Is there a gap in a four-state chain with the moves 01 ↔ 10 and 03 ↔ 12 ↔ 30?

Each site of an infinite chain has the states |0⟩, |1⟩, |2⟩, |3⟩, and H = Σhᵢ, where hᵢ acts on 2 consecutive sites as P₁ + P₂, with orthogonal projectors on
P₁: 3|01⟩ − |10⟩
P₂: 3|03⟩ − 2|12⟩ − |30⟩
Bound Δ, the infimum of the positive spectrum over all finite defects and domain walls between zero-energy states.

All bounds are rounded outwards (lower ones down, upper ones up). The percentage width comes from the printed bounds, as does the percentage after “at least”, which is rounded down.

The moves conserve the counts N(1) − N(2) and N(1) + N(3). Up to period 3, the repeating patterns on which no term acts are 0, 1, 2, 3, 02, 13, 23, 002, 022, 113, 132, 133, 223 and 233.

Upper bounds. H maps a finite defect in such patterns only to other shapes and positions of it, and any positive level among these is at least Δ (z is the Bloch phase per step, tried at ±1). A search of hundreds of defects for low levels gave these examples:
- …333 0 333… and …333 12 333… form a closed class, which travels in steps of 1. On it 14H = [[10−3z−3z⁻¹,2−6z⁻¹], [2−6z,4]]. At z = 1 there is 1 zero mode, and the next level is 4/7.
- …000 1 000… only hops, in steps of 1. On it 10H = 10 − 3z − 3z⁻¹. At z = 1 this is 2/5.
- …222 001 222… belongs to a closed class of 10 shapes, which stays in place. Here there are 4 zero modes, and the next level is at most 0.3242.
- …000 3 000… reaches more than 1000 shapes. Keeping 3, 10, 40, 200, 1000 of them, always adding the narrowest neighbour (widths up to 3, 10, 40, 200, 1000), and minimizing ⟨H²⟩/⟨H⟩, which ignores zero modes, gives Δ ≤ 0.1984, 0.190968, 0.190968, 0.190968, 0.190968, the last at z = 1.

On 3 sites, h₁+h₂ splits the strings on which it acts into connected classes:
001 010 100 (and 1 more with this spectrum): [[9,−3,0], [−3,10,−3], [0,−3,1]]/10, eigenvalues 0, 7/10, 13/10
003 012 030 102 120 300: [[45,−30,−15,0,0,0], [−30,83,10,−21,0,0], [−15,10,50,0,−30,−15], [0,−21,0,7,0,0], [0,0,−30,0,20,10], [0,0,−15,0,10,5]]/70, characteristic polynomial x³(x − 1)(980x² − 1960x + 683), eigenvalues 0 (×3), (70 − 3√165)/70, 1, (70 + 3√165)/70
013 103 112 130 (and 1 more with this spectrum): [[63,−21,0,0], [−21,52,−30,−15], [0,−30,20,10], [0,−15,10,5]]/70, characteristic polynomial x²(140x² − 280x + 131), eigenvalues 0 (×2), (70 − 3√35)/70, (70 + 3√35)/70
032 122 302 (and 1 more with this spectrum): [[9,−6,−3], [−6,4,2], [−3,2,1]]/14, eigenvalues 0 (×2), 1
033 123 303 312 330: [[9,−6,−3,0,0], [−6,4,2,0,0], [−3,2,10,−6,−3], [0,0,−6,4,2], [0,0,−3,2,1]]/14, eigenvalues 0 (×3), 11/14, 17/14
201 210: [[9,−3], [−3,1]]/10, eigenvalues 0, 1

A short certificate, checked exactly, is M = {h₁,h₂} + ΣᵢΣ_P aᵢ(P) Pᵢ ≥ 0, where h = ΣP:
projector | a₁, a₂ | 1 − Σa
P₁ | 0.64, 0.22 | 0.14
P₂ | 0.3, 0.56 | 0.14
The anticommutators have total weight 1 at distance 1, as in H², and farther terms commute and have products ≥ 0. So the translates of M add up to at most H² − 0.14H, and Δ ≥ 0.14.

Lower bounds. Let εₘ be the least nonzero level of m consecutive terms with open ends. Terms more than 1 apart commute, so their products are ≥ 0, and ‖h‖ ≤ 1. Squaring the block and adding its translates, as Knabe did, then gives Δ ≥ (mεₘ − 1)/(m − 1). Gosset and Mozgunov's weights j(m + 1 − j) on the terms give (28/27)(ε₆ − 3/28) at m = 6. More flexibly, a semidefinite program makes Σᵢⱼhᵢhⱼ/(m − |i − j|) − γΣhᵢ/m + Y⊗1 − 1⊗Y ≥ 0 on the block, where Y acts on the excited states of m − 1 terms, within each class of strings that they connect. Over all translates Y cancels and only distant products are missing, so H² ≥ γH and Δ ≥ γ.
m | largest matrix | εₘ ≥ | in the class of | Knabe | Gosset–Mozgunov | unknowns in Y | γ | seconds
2 | 6 | 0.4494 | 003 | none | none | 2 | 0.145 | 0.03
3 | 15 | 0.3241 | 0003 | none | 0.0334 | 24 | 0.1860 | 0.1
4 | 35 | 0.2702 | 00003 | 0.0269 | 0.0835 | 235 | 0.19052 | 0.5
5 | 84 | 0.2428 | 000003 | 0.0535 | 0.109 | 2168 | 0.190903 | 6
6 | 210 | 0.2272 | 0000003 | 0.0726 | 0.124 | – | not run | 1

What mattered at m = 4. Each version of that inequality is limited by a worst block state (uncertified), whose products at distance 0, 1, … add up to about the best γ, in units of its energy. With Y = 0 it has 11, 35, 39, 15% of its energy on successive terms, whereas Y forces equal shares.
version | % of its energy in the leading parts of h | products by distance | γ
Y = 0 | P₂: 57, P₁: 43 | 1.0000, −0.9730, ≈0, ≈0 | 0.0269
no products beyond distance 1 | P₂: 58, P₁: 42 | 1.000, −0.811 | 0.1890
full | P₂: 59, P₁: 41 | 1.000, −0.810, 0.0001, 0.0001 | 0.19052

So 0.190903 ≤ Δ ≤ 0.190968, a width of 0.034% of the upper bound. The level ε₆ exceeds Δ by at least 18%.